Cutting a C₂₃H₁₇ radical with four hexagons into fragments: lower bounds in the Hubbard model

The molecule is C₂₃H₁₇, with the SMILES [CH2]c1cc2cc(C=Cc3ccccc3)ccc2c2ccccc12. Its 23 carbons, numbered in that order, have one π orbital each, and the 26 bonds are 1–2–…–14, 15–16–…–23, 2–23, 4–17, 6–15, 9–14 and 18–23. The Hamiltonian is H = −t Σ hᵢⱼ + U Σ nᵢ↑nᵢ↓, where hᵢⱼ = Σσ (c†ᵢσ cⱼσ + h.c.) hops along a bond. Here t = 1 and U = 4, so energies are in units of t.

We bound E₀, the lowest energy of this finite lattice model with 23 π electrons, using interacting pieces of at most six atoms.

Bounds are rounded outwards (lower ones down, upper ones up), unless marked “about”. Gaps and percentages come from the printed numbers.

From above, the best determinant found gives −12.003 and a matrix-product state of bond dimension 300 gives E₀ ≤ −14.615, with a hopping energy of −25.0. For a lower bound, put xᵢ = nᵢ − 1 and qᵢ = xᵢ²/2. Since Σxᵢ = 0, the on-site terms equal 4Σqᵢ. If H is cut into pieces, E₀ is at least the sum of their lowest eigenvalues, each taken over all electron numbers N and spins S (Anderson's bound).

Start with the stars (an atom and its neighbours). A piece that lies inside a larger one is dropped. Each term is shared equally among those of the 22 pieces that contain it. Like pieces share a row.

piece | how many | N, S | energy ≥
−h₁₂ − (1/2)(h₂₃ + h₂,₂₃) + 4q₁ + (4/3)(q₂ + q₃) + q₂₃ | 1 | 4, 1 | −1.4254
−(1/2)(h₂₃ + h₃₄) + (4/3)(q₂ + q₃) + q₄ | 9 | 3, 1/2 | −0.8247
−(1/2)(h₂,₂₃ + h₁₈,₂₃ + h₂₂,₂₃) + (4/3)(q₂ + q₂₂) + q₁₈ + q₂₃ | 2 | 4, 1 | −1.1152
−(1/2)(h₄₅ + h₅₆) + q₄ + q₆ + (4/3)q₅ | 1 | 3, 1/2 | −0.8558
−(1/2)(h₄,₁₇ + h₁₆,₁₇ + h₁₇,₁₈) + q₄ + q₁₇ + q₁₈ + (4/3)q₁₆ | 2 | 4, 1 | −1.1430
−(1/2)(h₅₆ + h₆₇ + h₆,₁₅) + (4/3)(q₅ + q₇ + q₁₅) + q₆ | 2 | 4, 1 | −1.0868
−(1/2)(h₁₀,₁₁ + h₁₁,₁₂) + (4/3)(q₁₀ + q₁₁ + q₁₂) | 5 | 3, 1/2 | −0.7932

So E₀ ≥ −1.4254 − 9×0.8247 − 2×1.1152 − 0.8558 − 2×1.1430 − 2×1.0868 − 5×0.7932 = −20.3595. The pieces' ground states disagree: ⟨h₂₃⟩ is 0.76 in {1, 2, 3, 23} but 1.17 in {2, 3, 4} (the symmetry-averaged trial state has 0.95), and ⟨q₂₃⟩ is 0.056 in {1, 2, 3, 23} but 0.179 in {2, 18, 22, 23} (the trial state has 0.131). Moving a little of a term to the piece where it contributes the higher energy raises the sum.

The next table tunes the shares, then adds a free-electron piece that spans the whole graph (its minimum is −Σ|one-electron levels|), and then lets overlapping pieces trade terms Sᵢ·Sⱼ, xᵢxⱼ and longer hops that cancel in the sum. A linking piece is a bond that those rings miss, with its neighbours if that makes at most six.

pieces | how many | atoms in each | equal | tuned | free piece | trades | gap/hopping energy | seconds
bonds | 26 | 2 | −33.97 | −33.86 | −25.85 | −25.85 | 45% | 4.4
stars | 22 | 3–4 | −20.36 | −17.74 | −17.74 | −17.57 | 12% | 7.0
connected triples | 36 | 3 | −22.34 | −20.32 | −19.94 | −19.89 | 21% | 16
hexagons with linking pieces | 8 | 4–6 | −18.81 | −17.45 | −17.34 | −17.07 | 9.8% | 17
connected sets of four | 56 | 4 | −22.00 | −17.28 | −17.28 | −16.61 | 8.0% | 110
bonds with all their neighbours | 25 | 4–6 | −19.88 | −16.82 | −16.82 | −16.16 | 6.2% | 66

For the bonds with all their neighbours, the three steps remove 58%, 0% and 13% of the equal shares' gap. The connected sets of four end above the hexagons with linking pieces, although the latter have up to six atoms. Without the free piece, the tuned bonds do worse than simply dropping U, which gives about −31.14.

Here is a whole certificate on the hexagons with linking pieces, with the shares from the column “free piece” rounded. One piece is left with no terms. A piece's slack is its mean in the trial state less its bound.

piece | copies | N, S | energy ≥ | slack
−h₁₂ − 0.6h₂₃ − 0.9h₂,₂₃ + 4q₁ + 4.2q₂ − 0.1q₃ + 0.8q₂₃ | 1 | 4, 1 | −1.610 | 0.278
−0.4h₂₃ − 0.8h₃₄ − 0.5h₄,₁₇ − 0.6h₁₇,₁₈ − 0.3h₁₈,₂₃ − 0.2q₂ + 4.1q₃ + 2.1(q₄ + q₁₇ + q₁₈) + 0.5q₂₃ | 1 | 5, 1/2 or 7, 1/2 | −1.626 | 0.653
−0.8(h₄₅ + h₁₆,₁₇) − 0.3h₄,₁₇ − 0.6h₅₆ − 0.4h₆,₁₅ − h₁₅,₁₆ + 1.9(q₄ + q₁₇) + 4(q₅ + q₁₆) + 0.3q₆ + 3.3q₁₅ | 1 | 6, 0 | −2.526 | 0.419
−0.4h₅₆ − h₆₇ − 0.6(h₆,₁₅ + h₇₈) + 3.7q₆ + 3.8q₇ + 0.7(q₈ + q₁₅) | 1 | 5, 1/2 | −1.662 | 0.267
−0.4h₇₈ − h₈₉ − 0.7(h₉,₁₀ + h₉,₁₄) + 0.2q₇ + 3.3q₈ + 4.5q₉ + 0.5(q₁₀ + q₁₄) | 1 | 5, 1/2 | −1.770 | 0.252
−0.3(h₉,₁₀ + h₉,₁₄) − (h₁₀,₁₁ + h₁₁,₁₂ + h₁₂,₁₃ + h₁₃,₁₄) − 0.5q₉ + 3.5(q₁₀ + q₁₄) + 4(q₁₁ + q₁₂ + q₁₃) | 1 | 6, 0 | −2.864 | 0.084
−0.8h₁₈,₁₉ − 0.5h₁₈,₂₃ − (h₁₉,₂₀ + h₂₀,₂₁ + h₂₁,₂₂) − 0.9h₂₂,₂₃ + 1.9q₁₈ + 4(q₁₉ + q₂₀ + q₂₁ + q₂₂) + 2.7q₂₃ | 1 | 6, 0 | −3.226 | 0.288
−0.1(h₂,₂₃ + h₂₂,₂₃) − 0.2(h₃₄ + h₄₅ + h₄,₁₇ + h₁₆,₁₇ + h₁₈,₁₉ + h₁₈,₂₃) − 0.4h₁₇,₁₈ | 1 | free | −2.120 | 0.547

So E₀ ≥ −1.610 − 1.626 − 2.526 − 1.662 − 1.770 − 2.864 − 3.226 − 2.120 = −17.404. The slacks add up to 2.788, which is this certificate's gap up to rounding, and 23% of that lies in the piece on {2, 3, 4, 17, 18, 23}. The best entry in the table of all the cuts gives −16.16 ≤ E₀ ≤ −14.615.